Delsarte–Yudin bounds for 46 pure states on ℂP² with the logarithmic repulsion −ln r

N = 46 pure states of a system with 3 levels act as classical particles. Unit vectors x and y have the distance r = √(1 − |⟨x,y⟩|²). The energy E sums −ln r over all 1035 pairs, and E₀ is its minimum.

Bounds are rounded outwards (lower ones down, upper ones up). Gaps come from the printed bounds.

With t = |⟨x,y⟩|², a pair has f(t) = −½ ln(1 − t). The zonal polynomials of ℂP² are P₁ = (3t − 1)/2, P₂ = (10t² − 8t + 1)/3, P₃ = (35t³ − 45t² + 15t − 1)/4, P₄ = (126t⁴ − 224t³ + 126t² − 24t + 1)/5, P₅ = (462t⁵ − 1050t⁴ + 840t³ − 280t² + 35t − 1)/6, … By the addition theorem, each structure factor S_k = 1 + (1/23) Σ_pairs P_k(t) is a sum of squares. For h = Σ c_k P_k,
E = 1058 c₀ − 23 h(1) + Σ_pairs (f − h) + 23 Σ_(k≥1) c_k S_k,
so E₀ ≥ 1058 c₀ − 23 h(1) if h ≤ f and c₁, c₂, … ≥ 0.

Where should h touch f? The uniform moments are ⟨t^j⟩ = 1/3, 1/6, 1/10, 1/15, 1/21, … If S₁ to S_m vanished, a particle's 45 partners would have Σ t^j = 46⟨t^j⟩ − 1 = 43/3, 20/3, 18/5, 31/15, 25/21, … up to j = m. Rule m, the Gauss or Radau quadrature for these sums, puts w partners at each root t of a polynomial. As f's derivatives are nonnegative, its Hermite interpolant there is an h ≤ f. Each has c_k ≥ 0, and proves E₀ ≥ 23 Σ w f. The last column is the rule's own 1 + Σ w P_(m+1)(t), which no real configuration can make negative. All entries are calculated from the unrounded t and w.
m | polynomial | t (w) | f(t) | lower bound | S_(m+1)
1 | 135t − 43 | 0.319 (45) | 0.1917 | 198.4 | −7.0
2 | t(43t − 20) | 0 (14.18), 0.465 (30.82) | 0, 0.3129 | 221.74 | −4.4
3 | 185t² − 130t + 14 | 0.133 (25.88), 0.570 (19.12) | 0.07123, 0.4219 | 227.932 | −1.0
4 | t(70t² − 55t + 8) | 0 (4.79), 0.193 (23.76), 0.593 (16.45) | 0, 0.1070, 0.4495 | 228.541 | 1.7
At m = 5, 175t³ − 45t² − 45t + 7 has a root outside (0, 1). Rule 4 has S₆ = 3.2, S₇ = −1.3, S₈ = 1.4, S₉ = 1.2, S₁₀ = 1.3.

For an explicit h of degree 4, round the nodes to 0, 0.2, 0.2, 0.6, 0.6 (doubled where h is tangent). Calculated unrounded and shown to 6 decimals, f's divided differences are
order 0: 0, 0.111572, 0.111572, 0.458145, 0.458145
order 1: 0.557859, 0.625, 0.866434, 1.25
order 2: 0.335706, 0.603585, 0.958915
order 3: 0.446466, 0.888325
order 4: 0.736433
h = 0.557859t + 0.335706t(t − 0.2) + 0.446466t(t − 0.2)² + 0.736433t(t − 0.2)²(t − 0.6)
= 0.490902t + 0.363321t² − 0.289967t³ + 0.736433t⁴
= 0.244286 + 0.629489 P₁ + 0.281204 P₂ + 0.116485 P₃ + 0.029224 P₄.
Here f − h = t(t − 0.2)²(t − 0.6)² f⁽⁵⁾(ξ)/120 ≥ 0, h(1) = 1.300688 and E₀ ≥ 228.53.

Rule 4 violates S₇ ≥ 0. Linear programs go further, with h ≤ f proved in interval arithmetic.
degree | k > 4 held at S_k ≈ 0 | nearest shells t (w) with w ≥ 0.01, uncertified | lower bound | next S_k ≤ −0.002 (k ≤ 18) | seconds
7 | 7 | 0.04 (8.55), 0.218 (20.49), 0.597 (15.95) | 228.584 | S₈ = −0.055 | 0.06
8 | 7, 8 | 0.048 (8.24), 0.22 (20.11), 0.597 (15.93) | 228.586 | – | 0.07

The best of 1000 numerical descents has, numerically, 6 kinds of site (18 + 9 + 6 + 6 + 6 + 1), with t from 0 to 0.669. Its verified energy gives 228.586 ≤ E₀ ≤ 228.737. Random positions average 258.75, so the correlation energy (the amount that the upper bound saves) is 30.01. Relative to the correlation energy, the gap is 101% at degree 1, 23% at 2, 2.7% at 3, 0.65% at 4, 0.51% at 7 and 0.50% at 8.

Of the remaining gap of 0.151, Σ (f − h) supplies 52.2% (all shares are uncertified, and from unrounded values). Here the trial's pairs are assigned to the relaxed optimum's nearest shell in t:
r | partners, relaxed | partners, trial | share of gap
0.635 | 15.9 | 17.61 | 47.5%
0.883 | 20.1 | 15.39 | 4.2%
0.976 | 8.24 | 11.35 | 0.5%
1.000 | 0.72 | 0.65 | under 0.1%
The S_k supply 47.8%. Forbidding P_k at degree 8 adds the last column to the relative gap. A 0 means zero within the solvers' tolerance.
k | c_k | relaxed S_k | trial S_k | share of gap | loss
1 | 0.629 | 0 | 1.6×10⁻⁷ | under 0.1% | 604%
2 | 0.280 | 0 | 0.00020 | 0.9% | 84%
3 | 0.115 | 0 | 0.0038 | 6.8% | 21%
4 | 0.0291 | 0 | 0.012 | 5.2% | 1.7%
5 | 0 | 1.9 | 2.3 | 0% | 0
6 | 0 | 2.3 | 1.4 | 0% | 0
7 | 0.00283 | 0 | 0.54 | 23.4% | 0.15%
8 | 0.00132 | 0 | 0.57 | 11.5% | 0.0054%

No slack term can exceed the gap, so a ground state has every r ≥ 0.31 (by interval bounds on the last f − h; the trial's least is 0.576) and S₁ ≤ 0.151/(23c₁) ≤ 0.011.